Raising a lower bound with many small moment matrices: one S–H σ bond and two unpaired electrons of SH⁺ at 1.60 Å

SH⁺, with its nuclei 1.60 Å apart along z. We keep 4 electrons in 4 localized ROHF/cc-pVDZ orbitals of the triplet, and freeze the other 12. Filled in the mean field: 1 = σ(S–H). Half filled: 2 = px(S), 3 = py(S). Empty: 4 = σ*(S–H).

Let a_p and b_p remove an up and a down electron from orbital p, and E_pq = a_p†a_q + b_p†b_q. Then H = Σ h_pq E_pq + ½ Σ (pq|rs) (E_pq E_rs − δ_qr E_ps) is defined by these rounded integrals, with h_pq = h_qp and (pq|rs) = (qp|rs) = (rs|pq). Any others are set to zero. That can drop small repulsion integrals, apart from their mean field, which we add to h. With that and the rounding, this H is only a model of the active space. Energies are in millihartree.
h11 = −2287, h22 = −2023, h33 = −2023, h44 = −1682, h14 = −135
(11|11) = 568, (11|22) = 403, (11|33) = 403, (11|44) = 505, (22|22) = 508, (22|33) = 451, (22|44) = 358, (33|33) = 508, (33|44) = 358, (44|44) = 528
(12|12) = 26, (13|13) = 26, (14|14) = 134, (23|23) = 28, (24|24) = 16, (34|34) = 16
(11|14) = −18, (22|14) = 85, (33|14) = 85, (44|14) = −79
(12|24) = 18, (13|34) = 18

E₀ is the lowest energy of this finite-basis H for 4 electrons with total spin 1. ⟨H⟩ is linear in the moments γ_pq = ⟨E_pq⟩ and Γ(pq|rs) = ⟨E_pq E_rs⟩ − δ_qr γ_ps, the spin-free one- and two-electron reduced density matrices (RDMs). As H is real, we can take the state to be real, with γ_pq = γ_qp and Γ(pq|rs) = Γ(rs|pq) = Γ(qp|sr). Minimizing ⟨H⟩ over all values of the moments that meet a chosen set of necessary conditions is a semidefinite program, and gives a lower bound (the variational 2-RDM method, or bootstrap).

Our operators are the excitations E_pq, the triplet excitations M_pq = √6 b_p†a_q, the singlet pairs S_pq = b_q a_p + b_p a_q, the triplet pairs T_pq = √6 a_q a_p, the hole pairs S† and T†, and c_p = √2 a_p and c†. The square roots only clear fractions. Averaging a state over all directions of its spin leaves γ and Γ unchanged, so we always do so, for trial states too. Then γ and Γ determine the averages of our operators' products. Normal ordering gives
⟨E_pq†E_rs⟩ = δ_pr γ_qs + Γ(qp|rs)
⟨M_pq†M_rs⟩ = 3δ_pr γ_qs − Γ(qp|rs) − 2Γ(qs|rp)
⟨S_pq†S_rs⟩ = Γ(pr|qs) + Γ(ps|qr)
For holes, add 2δ_pq w_rs + 2δ_rs w_pq − δ_ps w_rq − δ_rq w_ps to each Γ(pq|rs), where w = δ − γ.

The N-representability conditions that we impose are:
- Sum rules, two for the number of electrons and one for the total spin: R = Σ γ_pp − 4, R_pq = Σ_r Γ(pq|rr) − 3γ_pq and V = Σ Γ(pq|qp) + 4 are zero.
- Box bounds: 0 ≤ γ_pp ≤ 2, 0 ≤ Γ(pp|qq) ≤ 4, and any other γ is within ±1 and Γ within ±2.
- ⟨A†A⟩ ≥ 0 for each single operator A above.
- The square O†O has ⟨O†O⟩ ≥ 0 for every real combination O of the operators in a chosen basis, so that their moment matrix ⟨A†B⟩ is positive semidefinite. It has a block for each type of operator, and the constant 1 counts as type E. Complete blocks give the P (S, T), Q (S†, T†) and G (E, M) conditions.

This H is small enough to diagonalize, so we do that first. To make a trial state, we take the main kets of the exact lowest state, and optimize and round their amplitudes. This trial state, which we don't normalize, gives an upper bound. In its kets, pq creates the singlet pair a_p†b_q† + a_q†b_p†, pp creates a_p†b_p†, and a lone p creates a_p†.
ψ = 50|11 2 3⟩ − 7|44 2 3⟩ + 3|24 1 3⟩ − 2|13 2 4⟩
Its energy is U ≈ −6090.731, and its correlation energy, counted from its first ket, is 22. The orbitals hold 1.95, 1.00, 1.00 and 0.05 electrons. By the gap we mean U minus the lower bound, and by a gain or loss a rise or fall of the lower bound. We also solve with complete blocks beforehand, and use that bound and E₀ to judge our progress and decide when to stop.

We start with these operators in the basis:
Complete blocks: T, T†
The bound is then −7917.

Small matrices are cheaper than large ones, so instead of enlarging that basis we now choose small sets of operators of one type, and require each set's own moment matrix to be positive semidefinite. Sets may overlap. A step can start a new set, extend one, or merge two, and its cost is the number of new entries below the diagonal. At each step we look for moves that would rule out the current minimizer, and shortlist them by cheap estimates that use ψ. We try each candidate by solving again, and keep the one that gains most for its cost. Those that we show or work through are picked afterwards: the best of each sort of move, and a random sample of the others. Choices are made before rounding, and ties or very near ties are broken arbitrarily. Gains, losses and computed bounds follow from the rounded gaps, so a very small gain or loss shows as zero. Moments, matrix entries, weights and other diagnostics are each rounded from unrounded values, so they can disagree in the last digits, or show as zero when small. Numbers are computed in floating point unless they are called proved. Proved bounds are rounded outwards, and the windows between them come from the printed numbers, as do percentages. By the minimizer we mean the optimal moments, taken near their analytic centre if they aren't unique.

Steps 1 to 3, showing only what we keep:
step | gap | choice | cost | gain
1 | 1826 | start {S14, S44} | 1 | 610
2 | 1216 | start {S11†, S14†} | 1 | 571
3 | 645 | start {S11†, S44†} | 1 | 195

The dual solution is a certificate: it writes ⟨H⟩ as the bound plus nonnegative terms, such as weighted squares. A term's slack is its value in ψ, so the slacks add up to the gap and show where the bound, or ψ, falls short. In a tight certificate, an operator's square can therefore have a large weight only if the operator nearly annihilates ψ. A certificate's split into squares isn't unique, so squares that we quote in different places can come from different splits.

Step 4. The gap is 450. We try 18 candidates, and show 6.
Terms with most slack, taking at most one from each block: 36(2 + Γ(12|42)) has 72; 36(2 + Γ(13|43)) has 72; 28(2 + Γ(23|23)) has 56.
The off-diagonal moments that lower the minimizer's energy most, relative to ψ, are Γ(12|42) = −2 (0.00 in ψ; coefficient 36 in ⟨H⟩, counting every term with this moment), Γ(13|43) = −2 (0.00 in ψ; coefficient 36 in ⟨H⟩), Γ(14|14) = −0.73 (−0.27 in ψ; coefficient 134 in ⟨H⟩) and Γ(23|23) = −2 (0.00 in ψ; coefficient 28 in ⟨H⟩).
candidate | a violated O | ⟨O†O⟩ | in ψ | cost | gain
start {E13, E34} | E13 + E34 | −3.8 | 0.05 | 1 | 69
start {S14, S22} | S14 + S22 | −7.6 | <0.01 | 1 | 69
start {S22, S33} | S22 + S33 | −8.0 | 0 | 1 | 56
start {S11†, S33†} | S33† + 0.9 S11† | −6.7 | 0.06 | 1 | 49
start {S14†, S22†} | S14† + S22† | −7.6 | <0.01 | 1 | 69
start {S22†, S33†} | S22† + S33† | −8.0 | 0 | 1 | 56
We start {S14, S22}.

Step 5. The gap is 381. We try 18 candidates, and show 6.
candidate | a violated O | ⟨O†O⟩ | in ψ | cost | gain
merge {S14, S44} and {S14, S22} | S22 + S44 | −7.0 | 0.08 | 1 | 27
add S33 to {S14, S22} | S22 + S33 | −7.7 | 0 | 2 | 127
start {E12, E21} | E12 + 0.8 E21 | −2.6 | 0.66 | 1 | 43
start {E13, E34} | E13 + E34 | −3.9 | 0.05 | 1 | 69
start {S11†, S22†} | S11† + S22† | −7.0 | 0.08 | 1 | 44
start {S11†, S33†} | S33† + 0.9 S11† | −6.7 | 0.06 | 1 | 47
We start {E13, E34}.

Step 6. The gap is 312. We try 18 candidates, and show 5.
candidate | a violated O | ⟨O†O⟩ | in ψ | cost | gain
merge {S14, S44} and {S14, S22} | S22 + 0.9 S44 | −6.5 | 0.06 | 1 | 29
start {E23, E32} | E23 + E32 | −3.9 | <0.01 | 1 | 52
start {S22, S33} | S22 + S33 | −7.8 | 0 | 1 | 54
start {S22, S44} | S22 + 0.9 S44 | −6.5 | 0.06 | 1 | 29
start {S22†, S33†} | S22† + S33† | −7.8 | 0 | 1 | 54
We start {S22, S33}.

Step 7. The gap is 257.9. We try 18 candidates, and show 9.
Terms with most slack: 26(2 + Γ(12|12)) has 52; 26(2 + Γ(13|13)) has 52; 16(2 + Γ(24|24)) has 32.
Off the diagonal, the energy is lowered most by Γ(14|14) = −0.75 (−0.27 in ψ; coefficient 134 in ⟨H⟩), Γ(12|12) = −2 (0.00 in ψ; coefficient 26 in ⟨H⟩), Γ(13|13) = −2 (0.00 in ψ; coefficient 26 in ⟨H⟩) and Γ(13|34) = −1.39 (−0.09 in ψ; coefficient 36 in ⟨H⟩).
The minimizer has Γ(12|12) = −2 (0.00 in ψ; coefficient 26 in ⟨H⟩), Γ(11|11) = 1.65 and Γ(22|22) = 0.17. For O = S22 + 0.7 S11,
⟨O†O⟩ = 2Γ(22|22) + 0.98Γ(11|11) + 2.8Γ(12|12) = 0.34 + 1.62 − 5.60 = −3.64, against 1.9 in ψ.
candidate | a violated O | ⟨O†O⟩ | in ψ | cost | gain
merge {S14, S44} and {S14, S22} | S22 + S44 | −7.0 | 0.08 | 1 | 27.8
add S33† to {S11†, S44†} | S11† + S33† | −7.0 | 0.08 | 2 | 81.5
start {E12, E21} | E12 + 0.9 E21 | −2.9 | 0.82 | 1 | 43.3
start {E24, E42} | E24 + 0.9 E42 | −2.9 | 0.83 | 1 | 27.4
start {M34, M43} | M34 − 0.9 M43 | −7.8 | 2.4 | 1 | 24.1
start {S11, S22} | S22 + 0.7 S11 | −3.6 | 1.9 | 1 | 35.4
start {S22, S44} | S22 + S44 | −7.0 | 0.08 | 1 | 27.8
start {S11†, S22†} | S11† + S22† | −7.0 | 0.08 | 1 | 44.6
start {S22†, S44†} | S22† + 0.7 S44† | −3.7 | 1.9 | 1 | 22.4
We start {S11†, S22†}.

Step 8. The gap is 213.3. We try 18 candidates, and show 7.
The minimizer has Γ(13|13) = −2 (0.00 in ψ; coefficient 26 in ⟨H⟩), γ11 = 1.61, γ33 = 1 and Γ(13|31) = −0.93. For O = E13 + 0.9 E31,
⟨O†O⟩ = [γ33 + Γ(13|31)] + 0.81[γ11 + Γ(13|31)] + 1.8Γ(13|13) = 0.07 + 0.55 − 3.60 = −2.98, against 0.82 in ψ.
candidate | a violated O | ⟨O†O⟩ | in ψ | cost | gain
merge {S11†, S44†} and {S11†, S22†} | S22† + 0.7 S44† | −3.5 | 1.9 | 1 | 37.1
add S33† to {S11†, S44†} | S33† + 0.9 S11† | −6.3 | 0.06 | 2 | 82.5
start {E13, E31} | E13 + 0.9 E31 | −3.0 | 0.82 | 1 | 45.2
start {E24, E42} | E24 + 0.9 E42 | −2.9 | 0.83 | 1 | 26.9
start {M34, M43} | M34 − 0.9 M43 | −7.8 | 2.4 | 1 | 24.0
start {S22†, S44†} | S22† + 0.7 S44† | −3.5 | 1.9 | 1 | 20.1
start {S33†, S44†} | S33† + 0.7 S44† | −3.8 | 1.9 | 1 | 23.5
We start {E13, E31}.

Step 9. The gap is 168.1. We try 18 candidates, and show 7.
candidate | a violated O | ⟨O†O⟩ | in ψ | cost | gain
merge {S11†, S44†} and {S11†, S22†} | S22† + 0.7 S44† | −3.7 | 1.9 | 1 | 36.3
add S44 to {S22, S33} | S33 + S44 | −6.9 | 0.08 | 2 | 62.5
add S22† to {S11†, S44†} | S22† + 0.7 S44† | −3.7 | 1.9 | 2 | 36.3
start {E34, E43} | E34 + 0.8 E43 | −2.7 | 0.66 | 1 | 27.9
start {M24, M42} | M24 − 0.8 M42 | −7.0 | 1.9 | 1 | 23.9
start {S22, S44} | S22 + S44 | −6.9 | 0.08 | 1 | 27.5
start {S22†, S33†, S44†} | S44† + 0.9 S22† + 0.9 S33† | −11 | 3.9 | 3 | 57.1
We merge {S11†, S44†} and {S11†, S22†}.

Step 10. The gap is 131.8. We try 20 candidates, and show 8.
Slack in each block or other part of the certificate, leaving out any that rounds to zero: box bounds 32, single operators 4, E 8, S 4, S† 38, T 25, T† 21.
Terms with most slack: the square of S11† + 0.5 S44† + 0.13 S22† with weight 67 has 34; 16(2 + Γ(34|34)) has 32.
Off the diagonal, the energy is lowered most by Γ(14|14) = −0.77 (−0.27 in ψ; coefficient 134 in ⟨H⟩), Γ(14|33) = −0.30 (−0.02 in ψ; coefficient 170 in ⟨H⟩) and Γ(12|24) = −1.39 (−0.11 in ψ; coefficient 36 in ⟨H⟩).
candidate | a violated O | ⟨O†O⟩ | in ψ | cost | gain
merge {S11†, S14†} and {S11†, S22†, S44†} | S11† − 0.9 S14† − 0.5 S22† + 0.4 S44† | −1.2 | 0.24 | 2 | 28.5
add S11 to {S14, S44} | S44 − 0.8 S14 + 0.5 S11 | −1.1 | 0.53 | 2 | 45.0
add S44 to {S22, S33} | S33 + S44 | −7.0 | 0.08 | 2 | 28.8
add S14† to {S11†, S22†, S44†} | S11† − 0.8 S14† + 0.5 S44† | −0.90 | 0.48 | 3 | 28.5
start {E34, E43} | E34 + 0.8 E43 | −2.6 | 0.66 | 1 | 27.4
start {M14, M33} | M14 − 0.8 M33 | −2.9 | 1.7 | 1 | 0.0
start {S33, S44} | S33 + S44 | −7.0 | 0.08 | 1 | 27.5
start {S33†, S44†} | S33† + 0.7 S44† | −3.5 | 1.9 | 1 | 19.6
We start {S33, S44}.

Step 11. The gap is 104.3. We try 25 candidates, and show 9.
candidate | a violated O | ⟨O†O⟩ | in ψ | cost | gain
merge {S14, S22} and {S22, S33} | S22 + 0.8 S14 + 0.7 S33 | −0.60 | <0.001 | 1 | 5.6
merge {S11†, S14†} and {S11†, S22†, S44†} | S11† − 0.9 S14† − 0.5 S22† + 0.5 S44† | −1.3 | 0.48 | 2 | 32.9
add S11 to {S14, S44} | S44 − 0.8 S14 + 0.5 S11 | −1.1 | 0.53 | 2 | 47.9
add S33 to {S14, S22} | S22 + 0.8 S14 + 0.7 S33 | −0.60 | <0.001 | 2 | 5.6
start {E12, E24} | E24 + 0.9 E12 | −0.22 | 0.056 | 1 | 2.7
start {E21, E24} | E24 + 0.8 E21 | −1.9 | 0.45 | 1 | 5.1
start {E23, E32} | E23 + 0.9 E32 | −0.32 | 0.001 | 1 | 3.8
start {M14, M22, M33} | M14 − 0.6 M33 − 0.5 M22 | −4.3 | 2.1 | 3 | 51.9
start {S12†, S24†} | S12† + 0.8 S24† | −2.1 | 0.48 | 1 | 0.5
We add S11 to {S14, S44}.

Step 12. The gap is 56.4. We try 24 candidates, and show 6.
Terms with most slack: the square of T13† + 0.33 T34† with weight 54 has 17; the square of S11† + 0.43 S22† + 0.36 S44† with weight 33 has 6.
candidate | a violated O | ⟨O†O⟩ | in ψ | cost | gain
merge {S22, S33} and {S33, S44} | S22 + 0.9 S44 | −1.4 | 0.06 | 1 | 4.6
merge {S11†, S14†} and {S11†, S22†, S44†} | S11† − 0.9 S14† − 0.4 S22† + 0.2 S44† | −0.26 | 0.010 | 2 | 6.6
add S44 to {S14, S22} | S22 + 0.9 S44 | −1.4 | 0.06 | 2 | 3.4
add S44† to {S11†, S14†} | S11† − 0.8 S14† + 0.3 S44† | −0.21 | 0.090 | 2 | 6.5
start {E24, E42} | E24 + 0.5 E42 | −0.27 | 0.28 | 1 | 2.3
start {M14, M22, M33} | M14 − 0.4 M22 − 0.4 M33 | −1.4 | 1.1 | 3 | 12.4
We merge {S22, S33} and {S33, S44}.

Step 13. The gap is 51.8. We try 25 candidates, and show 8.
The minimizer has Γ(11|11) = 1.79 (1.94 in ψ) and Γ(14|14) = −0.46 (−0.27 in ψ; coefficient 134 in ⟨H⟩). For A = S11†, B = S14† and C = S44†,
⟨A†A⟩ = 4 − 4γ11 + 2Γ(11|11) = 0.23
⟨A†B⟩ = −2γ14 + 2Γ(11|14) = 0.12, ⟨B†B⟩ = 2 − γ11 − γ44 + Γ(11|44) + Γ(14|41) = 0.06
⟨A†C⟩ = 2Γ(14|14) = −0.92, ⟨B†C⟩ = −2γ14 + 2Γ(14|44) = 0.15, ⟨C†C⟩ = 4 − 4γ44 + 2Γ(44|44) = 3.68
So O = A − 0.9B + 0.3C has ⟨O†O⟩ = −0.24, against 0.089 in ψ.
candidate | a violated O | ⟨O†O⟩ | in ψ | cost | gain
merge {S11†, S14†} and {S11†, S22†, S44†} | S11† − 0.9 S14† + 0.3 S44† − 0.2 S22† | −0.25 | 0.089 | 2 | 5.9
add S44† to {S11†, S14†} | S11† − 0.9 S14† + 0.3 S44† | −0.24 | 0.089 | 2 | 5.9
add S14† to {S11†, S22†, S44†} | S11† − 0.9 S14† + 0.3 S44† | −0.24 | 0.089 | 3 | 5.9
start {E21, E24} | E24 + 0.6 E21 | −0.75 | 0.23 | 1 | 0.0
start {M14, M22, M33} | M14 − 0.4 M22 − 0.4 M33 | −1.1 | 1.1 | 3 | 10.0
start {S12, S24} | S24 + 0.6 S12 | −0.77 | 0.23 | 1 | 0.0
start {S11†, S33†, S44†} | S11† + S33† + 0.2 S44† | −1.3 | 0.01 | 3 | 4.9
start {S12†, S24†} | S12† + 0.6 S24† | −0.72 | 0.25 | 1 | 0.0
We start {M14, M22, M33}.

Steps 14 to 25, showing only what we keep:
step | gap | choice | cost | gain
14 | 41.8 | merge {E13, E34} and {E13, E31} | 1 | 11.8
15 | 29.95 | start {E21, E24} | 1 | 12.49
16 | 17.46 | merge {S11†, S14†} and {S11†, S22†, S44†} | 2 | 4.92
17 | 12.54 | start {E12, E42} | 1 | 2.51
18 | 10.03 | add M41 to {M14, M22, M33} | 3 | 2.90
19 | 7.13 | start {S11†, S33†} | 1 | 2.36
20 | 4.77 | start {E13, E43} | 1 | 0.62
21 | 4.15 | start {1, E11, E44} | 3 | 1.04
22 | 3.11 | merge {E13, E31, E34} and {E13, E43} | 2 | 0.48
23 | 2.626 | merge {S11†, S14†, S22†, S44†} and {S11†, S33†} | 3 | 0.233
24 | 2.393 | add M11 to {M14, M22, M33, M41} | 4 | 0.439
25 | 1.954 | add M44 to {M11, M14, M22, M33, M41} | 5 | 0.401

We stop here, because the gap meets our target of 1.716. We did try 18 more candidates, which would have gained up to 0.165, but we leave them out. We end with 9 sets and 43 entries, for which the bound is −6092.284 and the gap is 1.553:
set | loss if removed
E21, E24 | 0.001
E12, E42 | 0.197
1, E11, E44 | 1.99
E13, E31, E34, E43 | 0.210
M11, M14, M22, M33, M41, M44 | 5.11
S14, S22 | 0.000
S11, S14, S44 | 5.22
S22, S33, S44 | 2.26
S11†, S14†, S22†, S33†, S44† | 59.0
Merging all the sets of each type would take 90 entries and leave a gap of 1.386.

Completing every block, which gives all of P, Q and G, would leave a gap of 1.309. Adding the T1 and T2 conditions as well, ⟨O†O + OO†⟩ ≥ 0 for every cubic O, would leave 0.133.

For a proof in whole numbers, we take the conditions that we chose, and leave out operators or split blocks wherever that loses little. We then search for whole numbers near their sum-of-squares certificate for 40⟨H⟩, by lattice reduction and simulated annealing, having found nothing good enough for 10⟨H⟩ or 20⟨H⟩. Each Gram matrix Z below is given by its lower triangle. It is positive semidefinite, since in Gaussian elimination no pivot is negative, and a zero pivot has only zeros beside it, and so Σ Z_AB ⟨A†B⟩ ≥ 0.

E12: 282
E42: 40 6
Pivots: 282, 0.33

1: 16540
E44: −8284 4151
E11: −8270 4142 4135
Pivots: 16540, 2.0, 0

E13: 282
E43: 40 6
Pivots: 282, 0.33

M14: 6195
M11: 1354 320
M44: 864 204 140
M41: −836 −184 −118 113
M22: −393 −85 −54 53 25
M33: −393 −85 −54 53 25 25
Pivots: 6195, 24, 10, 0.08, 0.02, 0

S14: 8853
S44: −1938 447
S11: −152 36 3
Pivots: 8853, 23, 0.06

S22: 332
S33: 121 325
S44: 120 129 70
Pivots: 332, 281, 0.75

S14†: 3213
S22†: 360 359
S33†: 360 159 359
S11†: 17 260 260 332
S44†: −53 40 31 50 9
Pivots: 3213, 319, 274, 27, 0.002

Single squares, with |O|² = O†O: 802|S23|²
Sum rules: −53915 R + 7306 R11 + 6120 R14 + 8644 R22 + 8644 R33 + 5568 R44 + 209 V
Subtract the averages of all these from 40⟨H⟩. For example, these coefficients of 40⟨H⟩ split as follows:
γ14: −10800 = 7416 (M) + 144 (S†) − 18360 (sum rules)
Γ(12|21): 1040 = 282 (E) + 340 (M) + 418 (sum rules)
Γ(12|24): 1440 = 80 (E) + 1360 (M)
Γ(13|31): 1040 = 282 (E) + 340 (M) + 418 (sum rules)
Γ(13|34): 1440 = 80 (E) + 1360 (M)
Γ(14|14): 5360 = 5016 (M) + 144 (S) + 200 (S†)
Γ(14|22): 6800 = 680 (M) + 6120 (sum rules)
Γ(14|33): 6800 = 680 (M) + 6120 (sum rules)
Γ(14|41): 5360 = −7124 (M) + 8853 (S) + 3213 (S†) + 418 (sum rules)
Γ(23|32): 1120 = −100 (M) + 802 (single squares) + 418 (sum rules)
The remainder is −243698 + 14Γ(33|33), which by the box bounds is at least −243698.
So E₀ ≥ −243698/40. The computed bound was −6092.284, so this shorter proof gives up 0.166.

With the trial state, we have proved −6092.450 ≤ E₀ ≤ −6090.731, a window of 1.719, or 7.8% of ψ's correlation energy. Our earlier diagonalization gave E₀ ≈ −6090.864, so the lower bound is off by 1.586 and the upper by 0.133.